Random isotopes in a harmonic diamond lattice: the zero-point energy

Atoms of mass 1 on the infinite diamond lattice have one displacement x each. A site has 4 neighbours. A bond costs ½K(x_i − x_j)², with K = 1. Independently, with probability 3/4, each atom has its mass multiplied by 1/9.
Bound the quantum ground-state energy per atom, e, with ħ = 1.

Bounds and ranges, including those in percent, are rounded outwards (lower ends down, upper ends up). Gaps and other percentages come from the printed bounds.

Let ξ = 1 or 9 be the factor on an atom's inverse mass, so that ξ_k = ⟨ξᵏ⟩ = 7, 61, 547, 4921, 44287. With D the force-constant matrix in mass-weighted coordinates, e = ½ tr √D per atom. This is 0.9617 to 0.9619 if every ξ = 1, and 2.8852 to 2.8855 if every ξ = 9. It is jointly concave in the ξ's and, as a trace norm, jointly convex in their square roots. By Jensen's inequality, the uniform crystal with ξ = 7 gives e ≤ 2.545, and that with ξ = 25/4 = ⟨√ξ⟩² gives e ≥ 2.404. The latter is also the energy of two pure domains, up to rounding.

At most μ₀ = 1 mode per atom can have ω > 0. The moments μ_k = tr Dᵏ per atom are sums over closed walks on the atoms. Staying has the weight 4/m, and stepping along a bond −K/m. Using one atom j times brings a factor ξ_j:
μ₁ = 4ξ₁ = 28
μ₂ = 16ξ₂ + 4ξ₁² = 1172
μ₃ = 64ξ₃ + 48ξ₁ξ₂ = 55504
μ₄ = 256ξ₄ + 256ξ₁ξ₃ + 132ξ₂² + 24ξ₁²ξ₂ = 2802908
μ₅ = 1024ξ₅ + 1280ξ₁ξ₄ + 1360ξ₂ξ₃ + 240ξ₁²ξ₃ + 240ξ₁ξ₂² = 147505168

Now 2e sums ω over the modes, and μ_k sums ω²ᵏ. By Hölder's inequality, e ≤ ½√(μ₀μ₁) ≤ 2.6458 and e ≥ ½√(μ₁³/μ₂) ≥ 2.1639. Polynomials that are nonnegative for ω ≥ 0 and have no odd power beyond ω, summed over the modes, do better:
(ω − 3)²(ω − 7)²(ω² + 20ω + 121) = ω⁶ − 137ω⁴ + 9223ω² − 42000ω + 53361 ≥ 0, so 84000e ≤ 53361μ₀ + 9223μ₁ − 137μ₂ + μ₃, or e ≤ 2.4589.
ω(ω − 5)²(ω − 7)²(179ω³ + 4296ω² + 37081ω + 120960) = 179ω⁸ − 27717ω⁶ + 1642929ω⁴ − 56182175ω² + 148176000ω ≥ 0, so 296352000e ≥ 56182175μ₁ − 1642929μ₂ + 27717μ₃ − 179μ₄, or e ≥ 2.3089.

Such polynomials with n double roots need the moments up to μ_2n, and the best roots are Gauss nodes. The moments are exact, from an expansion in the fluctuations of ξ with the listed number of terms.
n | μ_2n/μ_(2n−1) | terms | e ≥ | e ≤ | gap/upper bound | seconds from n − 1 to n
2 | 50.5 | 112 | 2.3138 | 2.4588 | 5.9% | 0.003
3 | 54.2 | 730 | 2.3593 | 2.4257 | 2.7% | 0.005
4 | 56.4 | 4366 | 2.3871 | 2.4171 | 1.2% | 0.01
5 | 58.0 | 25504 | 2.4013 | 2.4149 | 0.56% | 0.05
6 | 59.2 | 146724 | 2.4067 | 2.4141 | 0.31% | 0.5
7 | 60.1 | 833780 | 2.4090 | 2.4136 | 0.19% | 3
In all, 2.4090 ≤ e ≤ 2.4136.

The random mixture lies 0.1% to 0.4% above two pure domains, so zero-point motion strictly favours demixing. At other probabilities, with n = 6 or the domains for the lower bound:
probability | μ₁ | μ₂ | e ≥ | e ≤ | excess over domains
0.1 | 7.2 | 156.96 | 1.1540 (domains) | 1.1596 | at most 0.49%
0.25 | 12 | 372 | 1.4425 (domains) | 1.4521 | at most 0.67%
0.5 | 20 | 756 | 1.9249 | 1.9361 | 0.06% to 0.66%
0.9 | 32.8 | 1436.96 | 2.6928 (domains) | 2.6979 | at most 0.19%